Bounds on the magnetization of the Kondo lattice model on the comb at n = 1

Spin-½ electrons move on an infinite one-dimensional lattice with sites A and B in each cell. Each site i also has a localized spin ½, labelled i′. Each cell's bonds, with the far end's cell offset in brackets, are of two types:
  α (backbone): A–A(1)
  β (teeth): A–B
Coordination numbers are 3 for A, and 1 for B.

  H = −Σ_bonds t T_ij + Σ_sites J_K S_i·S_i′,

with T_ij = Σ_σ (c†_iσ c_jσ + h.c.) and S_i the spin at i. Here t = 1 and J_K = 2. There is n = 1 electron per site. Let m be twice the total Sᶻ per site, and e(m) the lowest energy per site at that m. How large can m be in a ground state, with and without a field term −b m?

Bounds are rounded outwards (lower ones down, upper ones up), and the lines' intercepts down; a tiny safety margin can shift even round values. Percentages come from the printed numbers, and the percentage of saturation is rounded up.

Lower bounds come from Anderson's argument. In a symmetry-averaged state equivalent terms have equal means, so one cell of H − 2bSᶻ has the same mean as any cluster operator h with the same total coefficient for each type of term. That mean is at least the lowest level of h over all particle numbers. The coefficients are optimized on the sites A0 B0 A1, and then on A0 A1 B1 A2, there with T_ij and S_i·S_j allowed on further pairs, in 0.7 s a point. Sites are named by position, so B1 is site B of cell 1. Upper bounds are from matrix-product states of bond dimension up to 56. The gap between the two is given relative to the energy 0.344 that the lowest trial state gains over uncorrelated sites, filled at random so as to minimize just the on-site terms. These have energy −1.500.

At m = 1/2, with sites numbered from 1 as listed, the coefficients on three sites, at b = 0.21, round to
  h = −T_13 − T_12 + 1.29 S_1·S_1′ + 0.71 S_3·S_3′ + 2 S_2·S_2′ − 0.31 Sᶻ_1 − 0.11 Sᶻ_3 − 0.25 Sᶻ_1′ − 0.17 Sᶻ_3′ − 0.42 Sᶻ_2 − 0.42 Sᶻ_2′.
With 0, 1, 2, … electrons the lowest levels are about −0.42, −2.49, −3.68, −4.188, −3.68, −2.49, −0.42. The proved minimum gives e ≥ [−4.1876 + 0.21]/2 ≥ −1.989.

At m = 5/3, the coefficients on three sites, at b = 2.96, round to
  h = −T_13 − T_12 + S_1·S_1′ + S_3·S_3′ + 2 S_2·S_2′ − 3.37 Sᶻ_1 − 2.55 Sᶻ_3 − 2.97 Sᶻ_1′ − 2.95 Sᶻ_3′ − 5.92 Sᶻ_2 − 5.92 Sᶻ_2′.
The levels are about −5.92, −9.14, −10.815, −10.840, −10.815, −9.14, −5.92. The proved minimum gives e ≥ [−10.8401 + 2.96 × 10/3]/2 ≥ −0.487. A separate certificate, not shown, has less rounded coefficients, and its own minimum over all particle numbers gives −0.486.

The table's other lower bounds, including all those on 4 sites, come from separate certificates that are not shown. Unless stated otherwise, what follows uses the better lower bound in each row. Full polarization is m = 2. Each certificate holds at every m, as a line of slope b below e(m).
m | lower bound, 3 sites | lower bound, 4 sites | upper bound | gap | the better bound's line
0 | −2.076 | −1.874 | −1.844 | 8.7% | −1.874
1/2 | −1.989 | −1.762 | −1.656 | 31% | −2.029 + 0.533m
1 | −1.577 | −1.368 | −1.330 | 11% | −2.269 + 0.901m
4/3 | −1.258 | −1.048 | −0.929 | 35% | −2.647 + 1.199m
3/2 | −0.979 | −0.820 | −0.697 | 36% | −3.114 + 1.529m
5/3 | −0.486 | −0.482 | −0.385 | 28% | −5.387 + 2.943m
The fully polarized state is a single product state, with e(2) = 0.5 exactly.

Without a field, no line may lie above a trial energy at the ground state's m. Here the state with m = 0 reaches −1.844, so m ≤ (−1.844 + 2.029)/0.533 ≤ 0.35. That is 18% of saturation at most. By convexity and spin reversal e(0) is the minimum, so full polarization costs at least 0.500 + 1.844 = 2.344 and at most 0.500 + 1.874 = 2.374 per site. To beat the state with m = 5/3, saturation needs b ≥ (0.500 + 0.385)/(1/3) ≥ 2.655.

In a field, m minimizes e − bm. A line a + sm and a trial value Φ of e − bm then require a + (s − b)m ≤ Φ.
  At b = 0.6 the state with m = 1/2 reaches −1.956, so m ≥ (−1.956 + 1.874)/(0 − 0.6) ≥ 0.13 and m ≤ (−1.956 + 2.269)/(0.901 − 0.6) ≤ 1.04.
  At b = 1.2 the state with m = 1 reaches −2.530, so m ≥ (−2.530 + 2.269)/(0.901 − 1.2) ≥ 0.87 and m ≤ (−2.530 + 5.387)/(2.943 − 1.2) ≤ 1.64.
  At b = 1.8 the state with m = 3/2 reaches −3.397, so m ≥ (−3.397 + 2.269)/(0.901 − 1.8) ≥ 1.25 and m ≤ (−3.397 + 5.387)/(2.943 − 1.8) ≤ 1.75.
  At b = 2.4 the state with m = 5/3 reaches −4.385, so m ≥ (−4.385 + 3.114)/(1.529 − 2.4) ≥ 1.45 and m ≤ (−4.385 + 5.387)/(2.943 − 2.4) ≤ 1.85.

Convexity also brackets the field that holds a given m between chords:
  m = 1/2: b ≥ (−1.762 + 1.844)/0.5 ≥ 0.16 and b ≤ (−1.330 + 1.762)/0.5 ≤ 0.87
  m = 1: b ≥ (−1.368 + 1.656)/0.5 ≥ 0.57 and b ≤ (−0.929 + 1.368)/(1/3) ≤ 1.32
  m = 4/3: b ≥ (−1.048 + 1.330)/(1/3) ≥ 0.84 and b ≤ (−0.385 + 1.048)/(1/3) ≤ 1.99
  m = 3/2: b ≥ (−0.820 + 1.330)/0.5 ≥ 1.02 and b ≤ (−0.385 + 0.820)/(1/6) ≤ 2.61
  m = 5/3: b ≥ (−0.482 + 0.929)/(1/3) ≥ 1.34 and b ≤ (0.500 + 0.482)/(1/3) ≤ 2.95